Stark shift of acetophenone at 2 kV/cm

Treat acetophenone (SMILES CC(=O)c1ccccc1), with the dihedral O–C–C–C near 0°, as a rigid rotor with principal axes a, b and c, ignoring nuclear spin and any torsion or inversion (whose tunnelling can average away a component of a real dipole). Its calculated dipole (B3LYP/def2-SVPD) is 2.05 D along the a axis and 2.47 D along the b axis. With no angular momentum about the field, a state is a function of the field's direction n = (x, y, z) in the frame (a, b, c). In GHz, with its rounded rotational constants, a coupling of 0.5034 per D·kV/cm and L = −i n×∇ on the unit sphere,

H = 3.68 L_x² + 1.21 L_y² + 0.914 L_z² − 2.06x − 2.49y.

Bound its lowest eigenvalue E, and how well 2 kV/cm orients the dipole. All claims are about this model, not about experiment.

Bounds, including derived ones and any figure marked "at least", are rounded outwards (lower ones down, upper ones up), and the field term's minimum is rounded down. Gaps and percentages come from the printed bounds.

The field term alone gives E ≥ −3.23168. To use the kinetic energy, take Barta's bound E ≥ min Hψ/ψ with ψ = exp(k·n). The linear part of this local energy is (2.124k_x − 2.06)x + (4.594k_y − 2.49)y, when k_z = 0, and the rest is −3.68(n×k)_x² − 1.21(n×k)_y² − 0.914(n×k)_z². Cancelling the linear part, with k ≈ (0.97, 0.542, 0), proves E ≥ −2.22. The better choice k = (0.56, 0.4, 0) has

Hψ/ψ ≈ −0.8706x − 0.6524y − 0.1462x² + 0.4095xy − 0.2866y² − 0.9683z².

Add 0.969(x² + y² + z² − 1), which is zero, and complete the squares:

0.8228(x + 0.2488y − 0.529)² + 0.6314(y − 0.3451)² + 0.000744z² − 1.2745.

Done in exact fractions, this gives E ≥ −1.275.

From above, k = (0.75, 0.48, 0) has |⟨n⟩| = coth 2|k| − 1/(2|k|) = 0.496920, with |k| = 0.890449, and energy (0.496920/0.890449)(1.062·0.75² + 2.297·0.48² − 2.06·0.75 − 2.49·0.48). Hence E ≤ −0.9004.

For a convergent ladder, keep the spherical harmonics up to J, and within the rest replace the field term by its minimum, about −3.23168. That lowers H and leaves only shell J + 1 coupled; higher shells lie above 0.914(J + 2)(J + 3) − 3.23168. At J = 0 the coupled levels solve E = −2.06²/[3(−1.108 − E)] − 2.49²/[3(1.362 − E)], the rest of shell 1 lies at 1.658, and the bound is the least of all these.

J | lower | Ritz (upper) | gap/|E| | time
0 | −2.1 | 0 | 231% | 4 ms
1 | −0.941 | −0.854 | 9.6% | 3 ms
2 | −0.9100 | −0.9088 | 0.13% | 4 ms
3 | −0.9097348 | −0.9097286 | 0.00068% | 4 ms
4 | −0.90973403 | −0.90973400 | 3.3×10⁻⁶% | 6 ms

So the exponentials miss E by 40% from below and 1.0% from above, and the ladder passes them at J = 1 and J = 2. Second-order perturbation theory, −(2.06²/2.124 + 2.49²/4.594)/3 = −1.116, is too low by at least 0.20. Harmonic libration about the field, with quanta 2.431 and 4.159, gives half their sum less 3.23168, or 0.0633, too high by at least 0.97. Taken alone, the dipole along a gives [−0.56137, −0.56136] and the dipole along b gives [−0.42374, −0.42373]; their sum is too low by at least 0.075.

E is concave in the field, and its slope against the relative field is −√(2.06² + 2.49²)⟨cos⟩, for the angle between dipole and field. At 1.98 and 2.02 kV/cm it is at least −0.894281 and −0.925269, against at most −0.909734 midway. So (−0.894281 + 0.909734)/0.01 ≤ √(2.06² + 2.49²)⟨cos⟩ ≤ (−0.909734 + 0.925269)/0.01, and for acetophenone ⟨cos⟩ lies in [0.4781, 0.4808]. The last Ritz state has ⟨n⟩ = (0.424, 0.271, 0), uncertified, for a dipole along (0.637, 0.77, 0). The next eigenvalue of this H, 2.124 above E without a field, lies in [2.101261, 2.101262] by the last row's matrices, which is 3.01099 to 3.01100 above it.

Gaps and ratios use the printed bounds unless stated. Intermediate decimals and uncertified values are each rounded from full precision, but the libration estimate uses the printed ones. The comparisons with E use the table's best bounds, which are tighter than the worked exponentials'.